Weighted clusters for the spin-1 bilinear-biquadratic model on the square lattice, J = −1, b = 1.5

Spins 1 sit on the infinite square lattice. Its 2D cell has one site (A), and A(1,0) is A shifted by (1,0) cells. Each cell's two bonds are equivalent, with J = −1: A–A(1,0), A–A(0,1).
H = Σ J [Sᵢ·Sⱼ + b (Sᵢ·Sⱼ)²] counts each bond once, with b = 1.5 and ħ = 1. Bound the ground-state energy per site, e.

Bounds are rounded outwards (lower ones down, upper ones up), and a tiny safety margin can shift even round values. Gaps and percentages come from the printed numbers.

Let c be the mean of ⟨S·S⟩ over the bonds and q that of ⟨(S·S)²⟩ over the bonds. Then e = −2c − 3q. One bond has S·S = −2, −1, 1 at total spin 0, 1, 2, with levels −4, −0.5, −2.5. Term by term, e ≥ −2 × 4 = −8.0000.

Any state bounds e from above. These repeat a unit along the given cell vectors, perhaps with commuting or disjoint gates on top, so that interval arithmetic can evaluate them on the infinite lattice.
optimized unit | repeated by | e ≤
one unentangled spin | (1,0) (0,1) | −6 + 10⁻⁶
one 9-site cluster | (3,0) (0,3) | −6.0891
one 9-site cluster joined by three 3-site gates | (3,0) (1,3) | −6.1242

For Anderson's cluster bound, spread one cell's total couplings, −2 for c and −3 for q, over the matching terms in a cluster, to make an operator W. Averaged over its symmetry copies, ⟨W⟩ = e in the ground state, so e ≥ λ for its lowest eigenvalue λ. The weights can be tuned, and other terms added with weights that cancel over equivalent places, since neither changes that average. These are six of 23 clusters tried with tuned weights, each the best trade-off of bound and simplicity in its size range, except II, picked as a weaker contrast:
I, A with three of its four neighbours: A, A(−1,0), A(0,1), A(0,−1)
II, a square: A, A(1,0), A(1,1), A(0,1)
III, A with its four neighbours: A, A(1,0), A(−1,0), A(0,1), A(0,−1)
IV, A with its four neighbours and two further sites: A, A(−1,0), A(1,0), A(0,1), A(0,−1), A(−1,1), A(−1,−1)
V, a bond with its six neighbours: A, A(1,0), A(−1,0), A(2,0), A(0,1), A(0,−1), A(1,1), A(1,−1)
VI, a square with six of its eight neighbours: A, A(1,0), A(1,1), A(0,1), A(−1,0), A(1,2), A(−1,1), A(0,2), A(0,−1), A(2,1)

The table has certified lower bounds on e, with the number of free weights in brackets. The gap is from a row's best bound to the best trial state's energy, relative to 2.1242, that state's depth below the infinite-temperature energy −4.
cluster | sites | bonds | equal weights | tuned weights | added pair terms | added four-site terms | gap | seconds
I | 4 | 3 | −6.6667 | −6.6667 (2) | none free | none free | 26% | <0.1
II | 4 | 4 | −6.7913 | none free | none free | none free | 31% | <0.1
III | 5 | 4 | −6.4365 | none free | none free | none free | 15% | <0.1
IV | 7 | 8 | −6.4214 | −6.3544 (8) | −6.3331 (18) | −6.3326 (45) | 9.8% | 3
V | 8 | 9 | −6.4195 | −6.3258 (6) | −6.3248 (12) | −6.3248 (31) | 9.4% | 2
VI | 10 | 12 | −6.3673 | −6.2854 (10) | −6.2515 (36) | not run | 6.0% | 55
On VI, tuned weights close 34% of the gap from −6.3673 and added pair terms 14%.

Number the sites of V from 1 to 8. Each row's terms share its weight evenly.
for | terms | equal weight | mean in a ground state of that W | tuned weight
c | 1–2 | −2/9 | −0.247 | −1.974
c | 1–3, 2–4 | −4/9 | −0.720 | 0.034
c | 1–5, 1–6, 2–7, 2–8 | −8/9 | −0.341 | −0.257
c | 5–7, 6–8 | −4/9 | −0.976 | 0.197
q | 1–2 | −1/3 | 2.181 | −2.141
q | 1–3, 2–4 | −2/3 | 2.714 | −0.246
q | 1–5, 1–6, 2–7, 2–8 | −4/3 | 2.263 | −0.798
q | 5–7, 6–8 | −2/3 | 2.966 | 0.185
Equal weights let q be 2.181 on 1–2 but 2.966 on the equivalent 5–7. Tuning gives these two terms the weights −2.1 and 0.093, and both means become 2.360 in a mixture of the tuned W's lowest states. For total Sᶻ = 0, 1, 2, 3, 4, W's lowest levels are −6.3259, −6.3259, −6.3023, −6.2624, −6.2030, and no other sector goes below the least of them. With these rounded weights, interval Cholesky factorization proves W ≥ −6.3259, so e ≥ −6.3259. The table's −6.3258 comes from a separate certificate, with the weights tuned to seven decimals.

The best lower bound is the table's entry for VI with added pair terms, whose certificate isn't printed. So −6.2515 ≤ e ≤ −6.1242, which is 0.1242 to 0.2515 below the unentangled state's −6. Diagonalizing 12 sites with periods (3,0) (0,4) gives an uncertified −6.2593, which the lower bound rules out for the infinite lattice.
uncertified mean | optimum of cluster VI | best trial state | difference × coefficient in e
c | −0.3174 | −0.2330 | −0.1688
q | 2.2954 | 2.1968 | 0.2958
The last column adds up to 0.1270, which differs from cluster VI's gap of 0.1273 owing to rounding.

Retuning cluster V, without added terms, at other values of b gives these bounds, beside its uncertified means:
b | e ≥ | c | q
0 | −2.0001 | 1.00 | 1.00
0.5 | −3.0001 | 1.00 | 1.00
1 | −4.0001 | 0.21 | 1.79
2 | −8.7091 | −0.45 | 2.40
2.5 | −11.1273 | −0.51 | 2.43
3.5 | −16.0229 | −0.60 | 2.46
Used as a trial state at another b, the original ground state has energy e + (−2q)(b − 1.5), which can't be below that row's bound. Since e ≤ −6.1242, b = 3.5 gives q ≤ (−16.0229 + 6.1242)/(−4) ≤ 2.475 and b = 1 gives q ≥ (−4.0001 + 6.1242)/1 ≥ 2.124.